Proving Temple's hypothesis for ¹A₁, ³B₂ and ³A₁ in two electrons on charges 1/2, 1 and 1/2 (isosceles triangle with apex angle 90°, R = 2 bohr)

Two electrons move in the continuum around fixed point charges: X(1) and X(3) are each a distance R from X(2), at an angle of 90°, where R = 2. In atomic units Ĥ = h₁ + h₂ + 1/r₁₂, with h = −∇²/2 − (1/2)/r_X(1) − 1/r_X(2) − (1/2)/r_X(3). Energies omit the Coulomb energy among the centres, 2·(1/2)/2 + (1/4)/2.828 ≈ 0.588. The point group is C2v, with X(1) at (0, 1.41, −0.71), X(2) at (0, 0, 0.71) and X(3) at (0, −1.41, −0.71). In each of the sectors ¹A₁ (totally symmetric), ³B₂ (transforming like y) and ³A₁, the levels are E₀ ≤ E₁ ≤ …, with each multiplet counted once. How much repulsion must a bound on E₁ keep for Temple's inequality to bound E₀?

Bounds are rounded outwards (lower ones and ρ down, upper ones up). Gaps and widths come from the printed numbers, and the gaps are rounded up.

For a normalized ψ of K symmetrized correlated Gaussians, λ = ⟨Ĥ⟩ is an upper bound and r = (Ĥ − λ)ψ is the residual. If λ < ρ ≤ E₁, then (Ĥ − E₀)(Ĥ − ρ) ≥ 0, which gives Temple's E₀ ≥ λ − ‖r‖²/(ρ − λ). Even with half its kinetic energy, h is certified to stay above −1.54. So with T the electrons' kinetic energy and any s > 0, Ĥ + c ≥ (T + s)/2 for c = 3.08 + s/2. Dividing the product by Ĥ + c discounts the residual's short wavelengths, and gives the weighted bound E₀ ≥ λ − μ(ρ + c)/(ρ − λ) for a certified μ ≥ 2⟨r|(T + s)⁻¹|r⟩. Both norms are rounded up far enough to cover the rounding of λ.

The states of h below −0.096 are counted by the eigenvalues above 1 of its Birman–Schwinger kernel. Expanding that in 1518 Sturmians, with a bound on the rest, shows that eigenvalue number 31 is at most 0.931, so there are only 30: 13×a₁ + 7×b₂ + 7×b₁ + 3×a₂. Gaussian orbitals |i⟩ approximate those, and 5×a₁ + 3×b₂ + a₂ + 2×b₁ more allow for correlation. Bounds on their residuals prove h ≥ Σ eᵢ|i⟩⟨i| − 0.096(1 − P), where P projects on all 41. These are the main ones used below, with their radius about the centre of charge, their mean inverse distance from each kind of centre (which shows where they sit) and their e:

orbital | √⟨r²⟩ | ⟨1/r_X(1)⟩ | ⟨1/r_X(2)⟩ | e
1a₁ | 1.61 | 0.55 | 1.02 | −1.0100
1b₂ | 2.84 | 0.52 | 0.43 | −0.5096
2a₁ | 2.86 | 0.45 | 0.51 | −0.4938
3a₁ | 4.6 | 0.26 | 0.35 | −0.3483
4a₁ | 5.6 | 0.25 | 0.23 | −0.2349
2b₂ | 5.5 | 0.24 | 0.24 | −0.2327
3b₂ | 6.8 | 0.21 | 0.20 | −0.2179
5a₁ | 6.4 | 0.20 | 0.21 | −0.2158
6a₁ | 6.3 | 0.20 | 0.21 | −0.2141
7a₁ | 9.1 | 0.14 | 0.17 | −0.1738
8a₁ | 11 | 0.14 | 0.13 | −0.1307
4b₂ | 11 | 0.13 | 0.13 | −0.1295
9a₁ | 9.4 | 0.13 | 0.13 | −0.1281
5b₂ | 9.3 | 0.13 | 0.13 | −0.1274
6b₂ | 9.6 | 0.12 | 0.12 | −0.1255
7b₂ | 12 | 0.12 | 0.11 | −0.1226

Without repulsion a configuration has its bare energy, the sum of its e. A state with an electron outside P is only known to lie above −1.0100 − 0.096 = −1.1060, a ceiling on every bound from these orbitals. Bazley's projection restores part of the repulsion: by Cauchy–Schwarz, 1/r₁₂ is at least the operator that is (Q r₁₂ Q)⁻¹ on a set Q of configurations and 0 elsewhere, so that replacement lowers every level. A bound is set either by an eigenvalue of the matrix inside Q or by something left outside. Q starts from the lowest two configurations. Each later step adds the lowest one outside if that holds the bound down, and otherwise the one that gains most at that step. The first few give a certificate: with their bare energies D on a diagonal and a rounded matrix M ≥ Q r₁₂ Q, completing squares in D + M⁻¹ − x leaves as many negative ones as there are eigenvalues below x. That is done with the exact M⁻¹ and shown rounded, without terms under 0.0005, and rounding M and x can leave it a little below the table's row for the same configurations. The conclusions use each table's last row, and not these short certificates. Each table also shows how far below λ the two bounds on E₀ fall with that ρ, rounded up.

¹A₁ has 18·19/2 (a₁⊗a₁) + 10·11/2 (b₂⊗b₂) + 9·10/2 (b₁⊗b₁) + 4·5/2 (a₂⊗a₂) = 281 configurations. With K = 256 (83 s), λ = −1.46526168, ‖r‖² = 0.00401, s = 1, c = 3.58 and μ = 3.32×10⁻⁷.

added to Q | its bare energy | ρ set by | ρ | ρ − λ | Temple gap | weighted gap
nothing |  | 1a₁ 2a₁ | −1.504 | −0.03873832 | no bound | no bound
(1a₁)² | −1.0100 − 1.0100 = −2.0200 | 1a₁ 2a₁ | −1.504 | −0.03873832 | no bound | no bound
1a₁ 2a₁ | −1.0100 − 0.4938 = −1.5038 | 1a₁ 3a₁ | −1.359 | 0.10626168 | 0.0378 | 0.00000694
1a₁ 3a₁ | −1.0100 − 0.3483 = −1.3583 | 1a₁ 4a₁ | −1.245 | 0.22026168 | 0.0183 | 0.00000352
1a₁ 4a₁ | −1.0100 − 0.2349 = −1.2449 | 1a₁ 5a₁ | −1.226 | 0.23926168 | 0.0168 | 0.00000327
1a₁ 5a₁ | −1.0100 − 0.2158 = −1.2258 | 1a₁ 6a₁ | −1.225 | 0.24026168 | 0.0167 | 0.00000326
1a₁ 6a₁ | −1.0100 − 0.2141 = −1.2241 | 1a₁ 7a₁ | −1.184 | 0.28126168 | 0.0143 | 0.00000283
all 281 |  | Q's matrix | −1.142 | 0.32326168 | 0.0125 | 0.00000251

In this order it takes two configurations to lift ρ above λ. For the first three, with x = −1.135:

rows of M | rows of M⁻¹, to four decimals | diagonal of D + M⁻¹ − x
2.02  −0.30  −0.53 | 0.5186  0.0510  0.0609 | −0.3664
−0.30  2.80  0.21 | 0.0510  0.3635  −0.0114 | −0.0053
−0.53  0.21  4.34 | 0.0609  −0.0114  0.2384 | 0.0151

The quadratic form is about −0.366(v₁ − 0.139v₂ − 0.166v₃)² + 0.0252(v₃ − 0.115v₂)² + 0.0014v₂². Outside Q nothing is below 1a₁ 4a₁ at −1.2449, so E₁ ≥ −1.2449.

³B₂ has 18·10 (a₁⊗b₂) + 9·4 (b₁⊗a₂) = 216 configurations. With K = 256 (75 s), λ = −1.2000487, ‖r‖² = 0.00409, s = 1, c = 3.58 and μ = 9.84×10⁻⁷.

added to Q | its bare energy | ρ set by | ρ | ρ − λ | Temple gap | weighted gap
nothing |  | 1a₁ 2b₂ | −1.243 | −0.0429513 | no bound | no bound
1a₁ 1b₂ | −1.0100 − 0.5096 = −1.5196 | 1a₁ 3b₂ | −1.228 | −0.0279513 | no bound | no bound
1a₁ 2b₂ | −1.0100 − 0.2327 = −1.2427 | Q's matrix | −1.218 | −0.0179513 | no bound | no bound
1a₁ 3b₂ | −1.0100 − 0.2179 = −1.2279 | 1a₁ 4b₂ | −1.140 | 0.0600487 | 0.0682 | 0.0000400
1a₁ 4b₂ | −1.0100 − 0.1295 = −1.1395 | 1a₁ 5b₂ | −1.138 | 0.0620487 | 0.0660 | 0.0000388
1a₁ 5b₂ | −1.0100 − 0.1274 = −1.1374 | 1a₁ 6b₂ | −1.136 | 0.0640487 | 0.0639 | 0.0000376
1a₁ 6b₂ | −1.0100 − 0.1255 = −1.1355 | 1a₁ 7b₂ | −1.133 | 0.0670487 | 0.0611 | 0.0000360
all 216 |  | ceiling | −1.106 | 0.0940487 | 0.0435 | 0.0000259

In this order it takes three configurations to lift ρ above λ. For the first three, with x = −1.07:

rows of M | rows of M⁻¹, to four decimals | diagonal of D + M⁻¹ − x
3.32  −0.15  −0.67 | 0.3077  0.0072  0.0307 | −0.1419
−0.15  5.25  0.28 | 0.0072  0.1911  −0.0073 | 0.0184
−0.67  0.28  6.65 | 0.0307  −0.0073  0.1538 | −0.0041

The quadratic form is about −0.142(v₁ − 0.050v₂ − 0.216v₃)² + 0.0187(v₂ − 0.308v₃)² + 0.0007v₃². Outside Q nothing is below 1a₁ 4b₂ at −1.1395, so E₁ ≥ −1.1395.

³A₁ has 18·17/2 (a₁⊗a₁) + 10·9/2 (b₂⊗b₂) + 9·8/2 (b₁⊗b₁) + 4·3/2 (a₂⊗a₂) = 240 configurations. With K = 256 (76 s), λ = −1.1905491, ‖r‖² = 0.00513, s = 1, c = 3.58 and μ = 1.82×10⁻⁶.

added to Q | its bare energy | ρ set by | ρ | ρ − λ | Temple gap | weighted gap
nothing |  | 1a₁ 3a₁ | −1.359 | −0.1684509 | no bound | no bound
1a₁ 2a₁ | −1.0100 − 0.4938 = −1.5038 | 1a₁ 4a₁ | −1.245 | −0.0544509 | no bound | no bound
1a₁ 3a₁ | −1.0100 − 0.3483 = −1.3583 | 1a₁ 5a₁ | −1.226 | −0.0354509 | no bound | no bound
1a₁ 4a₁ | −1.0100 − 0.2349 = −1.2449 | 1a₁ 6a₁ | −1.225 | −0.0344509 | no bound | no bound
1a₁ 5a₁ | −1.0100 − 0.2158 = −1.2258 | Q's matrix | −1.206 | −0.0154509 | no bound | no bound
1a₁ 6a₁ | −1.0100 − 0.2141 = −1.2241 | 1a₁ 7a₁ | −1.184 | 0.0065491 | 0.784 | 0.0006659
1a₁ 7a₁ | −1.0100 − 0.1738 = −1.1838 | 1a₁ 8a₁ | −1.141 | 0.0495491 | 0.104 | 0.0000896
1a₁ 8a₁ | −1.0100 − 0.1307 = −1.1407 | 1a₁ 9a₁ | −1.139 | 0.0515491 | 0.0996 | 0.0000862
all 240 |  | Q's matrix | −1.132 | 0.0585491 | 0.0877 | 0.0000761

In this order it takes five configurations to lift ρ above λ. For the first five, with x = −1.134:

rows of M | rows of M⁻¹, to four decimals | diagonal of D + M⁻¹ − x
3.34  −0.14  −0.41  −0.52  0.35 | 0.3074  0.0082  0.0200  0.0233  −0.0152 | −0.0624
−0.14  4.46  0.14  0.07  −0.14 | 0.0082  0.2248  −0.0048  −0.0012  0.0045 | 0.0005
−0.41  0.14  5.51  0.43  −0.30 | 0.0200  −0.0048  0.1843  −0.0106  0.0072 | 0.0734
−0.52  0.07  0.43  6.20  −0.40 | 0.0233  −0.0012  −0.0106  0.1646  0.0091 | 0.0728
0.35  −0.14  −0.30  −0.40  5.99 | −0.0152  0.0045  0.0072  0.0091  0.1689 | 0.0788

The quadratic form is about 0.0788(v₅ − 0.193v₁ + 0.057v₂ + 0.092v₃ + 0.115v₄)² + 0.0728(v₃ + 0.294v₁ − 0.071v₂ − 0.157v₄)² − 0.0716(v₁ − 0.147v₂ − 0.397v₄)² + 0.0812(v₄ + 0.020v₂)² + 0.0014v₂². Outside Q nothing is below 1a₁ 7a₁ at −1.1838, so E₁ ≥ −1.1838.

Below, E₀ is enclosed by λ and the smallest gap. Separate Ritz calculations bound E₁ from above. The width of E₀'s enclosure is given relative to the ionization energy (the ion's ground energy, from a separate trial function, less this level's upper bound: −1.010 + 1.465 = 0.455 for ¹A₁, −1.010 + 1.200 = 0.190 for ³B₂, −1.010 + 1.190 = 0.180 for ³A₁).

sector | leading configurations of E₀ → E₁ (uncertified) | E₀ | width | E₁ | E₁ − E₀
¹A₁ | (1a₁)² (87%) → 1a₁ 2a₁ (48%) | [−1.46526419, −1.46526168] | 0.00055% | [−1.142, −1.135] | [0.323, 0.331]
³B₂ | 1a₁ 1b₂ (89%) → not identified | [−1.2000746, −1.2000487] | 0.014% | [−1.106, −1.077] | [0.094, 0.124]
³A₁ | 1a₁ 2a₁ (84%) → 1a₁ 3a₁ (74%) | [−1.1906252, −1.1905491] | 0.042% | [−1.132, −1.130] | [0.058, 0.061]

The second Ritz value of ψ's Gaussians, −1.127 in ¹A₁ and −1.074 in ³B₂, is above E₁ and would be a false ρ. The lowest triplet is ³B₂, as the same methods give ³A₁ ≥ −1.1906252, ³B₁ ≥ −1.1408 and at least −1.1060 in every other sector.